Zero-point energy of ²⁴Mg¹⁹F⁺ from local energies

The ¹Σ⁺ state of ²⁴Mg¹⁹F⁺, not rotating, is modelled in cm⁻¹ on the whole line by

H = −4.596 d²/dx² + V, V = 36720y² − 100y³ + 4800y⁴, y = 1 − e⁻ˣ < 1.

Here x = 1.7(r − 1.702) for a bond length r in Å, and the reduced mass 10.601 u gives the kinetic coefficient K = 4.596. V was fitted to CCSD(T)/def2-TZVPP energies from 1.49 to 2.07 Å (rms error 5 cm⁻¹ about its unrounded minimum) and made to keep a single well outside that range; the rounded numbers define H.

Enclose the lowest eigenvalue E₀, and test the spectroscopic formulas for ²⁴Mg¹⁹F⁺ against it. All claims are about this model, not about experiment.

Bounds, including any figure marked "at least", are rounded outwards (lower ones down, upper ones up). Slacks and percentages come from the printed numbers.

Expanding, V = 36720(x² − 1.003x³ + 0.7181x⁴ + …). Perturbation theory then gives levels Y₀₀ + ωₑ(v + ½) − ωₑxₑ(v + ½)², with ωₑ = 2√(4.596·36720) = 821.62064, ωₑxₑ = 3.71366 and Dunham's constant Y₀₀ = 0.22685.

A Morse curve D(y − η)² has levels (2v + 1)√(KD)(1 − η) − K(v + ½)². With D = 36770 and η = 7×10⁻⁶, V minus that curve is about −1.802×10⁻⁶ + 0.5148y − 50y² − 100y³ + 4800y⁴, which is at least −0.14 (lowest at y = 0.078). So

E₀ ≥ √(4.596·36770)·0.999993 − 4.596/4 − 0.14 ≥ 409.79.

For A = d/dx + W(y), H = K A†A + U with U = V − KW² + K(1 − y)dW/dy, so E₀ ≥ min U. A linear W repeats the Morse comparison. A term wy² in W would cancel the −100y³ at w ≈ −0.122, and keeps U bounded below for |w| < √(4800/4.596) = 32.3. Take

W = −0.5014 + 89.45y − 0.13y²,
U ≈ 409.957 − 0.04385y − 53.39y² + 6.889y³ + 4800y⁴.

U has minima 409.809 at y = −0.075 and 409.808 at y = 0.074, so E₀ ≥ 409.80. That removes 3.2% of the Morse bound's slack. It is still 0.31 under the best upper bound below, 410.1058998. In an uncertified grid solution the discarded K⟨A†A⟩ accounts for 0.00060 cm⁻¹, and the rest is the mean of U above the bound.

From above, take φ = exp(−89.1x − 89.6e⁻ˣ). Integrating by parts, 179.2⟨yⁿ⁺¹⟩ = (1 − n)⟨yⁿ⟩ + n⟨yⁿ⁻¹⟩, so ⟨y⟩ = 0.005580, ⟨y²⟩ = 0.00558035714, ⟨y³⟩ = 3.114×10⁻⁵ and ⟨y⁴⟩ = 9.30736×10⁻⁵. The kinetic energy is 4.596·89.1/2, and

E₀ ≤ ⟨H⟩ ≈ 204.751800 + 204.910714 − 0.003114 + 0.446753, at most 410.10616.

The local energy Hφ/φ ≈ 410.653 − 177.4y² − 100y³ + 4800y⁴ has variance σ² = 0.70173. Also V ≥ 37000y² − 5, which puts E₁ above 1221. Temple's inequality, E₀ ≥ ⟨H⟩ − σ²/(E₁ − ⟨H⟩), then lowers ⟨H⟩ by 0.70173/(1221 − 410.10616) ≈ 0.000865, to E₀ ≥ 410.10528.

Now multiply φ by a polynomial F(y). Any positive ψ gives Barta's bound E₀ ≥ min Hψ/ψ, which is the factorization with W = −ψ′/ψ; a linear program chooses F for it. Temple's bound uses the F of lowest energy (Ritz's). Each slack is the distance below 410.1058998, relative to the anharmonic shift |E₀ − ωₑ/2| = 0.704.

degree ≤ | Barta | slack | Temple | slack | Ritz (upper) | time
0 | 408.73 | 195% | 410.10528 | 0.088% | 410.10616 | 100 ms
2 | 409.79 | 45% | 410.10528 | 0.088% | 410.10609 | 400 ms
4 | 409.81 | 42% | 410.105886 | 0.0020% | 410.1059031 | 500 ms
6 | 410.095 | 1.5% | 410.1058997 | 1.4×10⁻⁵% | 410.1058998 | 800 ms
8 | 410.10543 | 0.067% | 410.1058997 | 1.4×10⁻⁵% | 410.1058998 | 2.5 s

Barta's certificate for degree ≤ 4 is F = 1 + 0.0018y + 0.076y² + 0.118y³ + 0.03y⁴. Its local energy dips to 409.821 at y = −0.077 and 409.818 at y = 0.070, while φ has an rms width of 0.074 in y. Sturm's theorem shows that neither F nor (H − 409.81)(Fφ)/φ has a root with y ≤ 1.

Barta's bound passes Temple's for φ alone at degree 8. For ²⁴Mg¹⁹F⁺ the best enclosure is 410.1058997 ≤ E₀ ≤ 410.1058998 cm⁻¹. Hence ωₑ/2 = 410.810 is too high by at least 0.70, ωₑ/2 − ωₑxₑ/4 = 409.882 is too low by at least 0.22 and ωₑ/2 − ωₑxₑ/4 + Y₀₀ = 410.10876 is too high by at least 0.0028.

Gaps and ratios use the printed bounds unless stated. Intermediate decimals and uncertified values are each rounded from full precision. The final lower bound is the table's at degree 6, and the worked certificates are lower rungs.